Sum-rule bounds on the frontier π polarizability of 1,2-benzisoxazole

1,2-Benzisoxazole, C₇H₅NO, has the SMILES c1ccc2oncc2c1, whose order numbers its heavy atoms. It is held planar, with these (y, z) in Å: C1 (−0.49, −1.73), C2 (0.92, −1.65), C3 (1.59, −0.43), C4 (0.78, 0.71), O5 (1.19, 2.00), N6 (0.05, 2.83), C7 (−0.99, 2.04), C8 (−0.62, 0.65), C9 (−1.28, −0.59). Hydrogens lie on the outer bisectors, with C–H = 1.09 Å. Ĥ is the Coulomb Hamiltonian of 8 of its 10 valence π electrons (54 electrons in all are frozen) in 8 orbitals: π₂² π₃² π₄² π₅² of Hartree–Fock (RHF) in 6-31G, and the 4 virtual π combinations closest to the STO-3G space. Its rounded integrals define a finite-basis problem, not the continuum one. Energies are in Eh, with totals counted from E(RHF) = −397.068 Eh. The Fock levels are π₂ −0.510 (19% each on C1 and C9), π₃ −0.454 (35% on C7), π₄ −0.348, π₅ −0.343 (26% on C3), π₆ 0.147 (23% on N6), π₇ 0.216 (32% on C4), π₈ 0.279 (31% on C7) and π₉ 0.442 (20% on C8). Percentages are uncertified weights of orbitals on atoms and, below, of vectors in excitations i → a of the RHF determinant (only the largest are listed).

ψ is the lowest of 1764 ¹A′ states (in Cs). An excited state n, at ω above it, has strength s = |⟨n|Z|ψ⟩|², where Z sums the electrons' coordinates. Bound α_zz = 2Σs/ω, and likewise α_yy, in atomic units, from the sums m_k = Σsωᵏ, which are expectation values in ψ, and a sharp floor under ω. Bounds are rounded outwards. Widths are taken from the printed bounds; other table entries, intermediate steps and diagnostics use unrounded values.

Z takes ψ into 1763 excited ¹A′ states, as 50% π₄ → π₆, 28% π₅ → π₇ and 4.4% π₅ → π₈. The lowest (33% π₅ → π₆) has ω ≥ Δ = 0.229. Both ψ and Δ come from an untimed diagonalization, and are then verified. The sums are m₀ = 7.24853, m₁ = 2.92021, m₂ = 1.22710 and m₃ = 0.555832. Putting every ω at Δ gives Unsöld's α_zz ≤ 2m₀/Δ = 14.497/0.229 ≈ 63.4. The mean is a₁ = m₁/m₀ = 0.40287, so by convexity α_zz ≥ 14.497/0.40287 ≈ 35.9. With the variance b₁² = m₂/m₀ − a₁² ≈ 0.00699, the worst case is a 2×2 matrix with elements a₁, b₁ and a* that has one level at Δ. That needs a* = 0.229 + 0.00699/(0.40287 − 0.229) ≈ 0.2692, so α_zz ≤ 14.497/(0.40287 − 0.00699/0.2692) ≈ 38.5. From m₃ the true element is a₂ ≈ 0.8111, and 14.497/(0.40287 − 0.00699/0.8111) ≈ 36.77 is a lower bound again. In general the sums through m_2k fix k Lanczos steps, and α_zz = 2m₀/(a₁ − b₁²/(a₂ − b₂²/…)). As the derivatives of 1/ω alternate in sign, this is too low when cut off after a_k (Gauss), and too high when closed by the a* that puts a pole at Δ (Radau):
k | a_k | b_k | a* | α_zz ≥ | ≤ | width/middle
1 | 0.4029 | 0.08358 | 0.2692 | 35.9 | 38.5 | 7.0%
2 | 0.8111 | 0.2923 | 0.3867 | 36.77 | 37.08 | 0.84%
3 | 0.8788 | 0.4242 | 0.5946 | 36.880 | 36.952 | 0.20%
4 | 1.173 | 0.5354 | 0.7243 | 36.907 | 36.928 | 0.057%
5 | 1.443 | 0.6480 | 0.8131 | 36.9147 | 36.9209 | 0.017%

The 5 steps take 16 ms. At k = 2, Gauss puts the rounded strengths 6.978 at 0.386 and 0.270 at 0.828, and Radau 0.359 at 0.229, 6.766 at 0.402 and 0.124 at 0.970. The uncertified spectrum's main lines are 0.934 at 0.350 (34% π₄ → π₆), 2.78 at 0.396 (36% π₅ → π₇) and 1.74 at 0.400 (19% π₅ → π₇). Radau's pole at Δ gives 8.5% of its bound, but the real level only 0.80% of α_zz. The upper side has 51% of the unrounded slack. The oscillator strengths sum to 2m₁ = 5.84, against 8 active electrons.

Y takes ψ into 1763 excited ¹A′ states, as 31% π₅ → π₆, 22% π₄ → π₇ and 13% π₃ → π₈. The lowest (33% π₅ → π₆) has ω ≥ Δ = 0.229. Here m₀ = 5.971, so α_yy ≤ 11.94/0.229 ≈ 52.2, and then:
k | a_k | b_k | a* | α_yy ≥ | ≤ | width/middle
1 | 0.4517 | 0.09942 | 0.2734 | 26.4 | 28.8 | 8.7%
2 | 0.6852 | 0.3172 | 0.4733 | 27.31 | 27.73 | 1.5%
3 | 0.8955 | 0.3746 | 0.5614 | 27.488 | 27.579 | 0.33%
4 | 1.153 | 0.5217 | 0.6890 | 27.523 | 27.548 | 0.091%

By each table's last row, the difference α_zz − α_yy lies in [9.3667, 9.3979], and its sign is settled at k = 1. At a frequency ν < 0.229, 2/ω becomes 1/(ω − ν) + 1/(ω + ν). At k = 5, the ν² coefficient of α_zz lies in [251.5, 252.9], and α_zz(ν) in:
ν | k = 1 | k = 2 | k = 5
0.069 | [37.0, 40.4] | [37.96, 38.42] | [38.155, 38.170]
0.14 | [40.9, 48.6] | [42.2, 43.7] | [42.659, 42.752]
0.21 | [49.4, 109.0] | [51.9, 66.4] | [53.3, 55.7]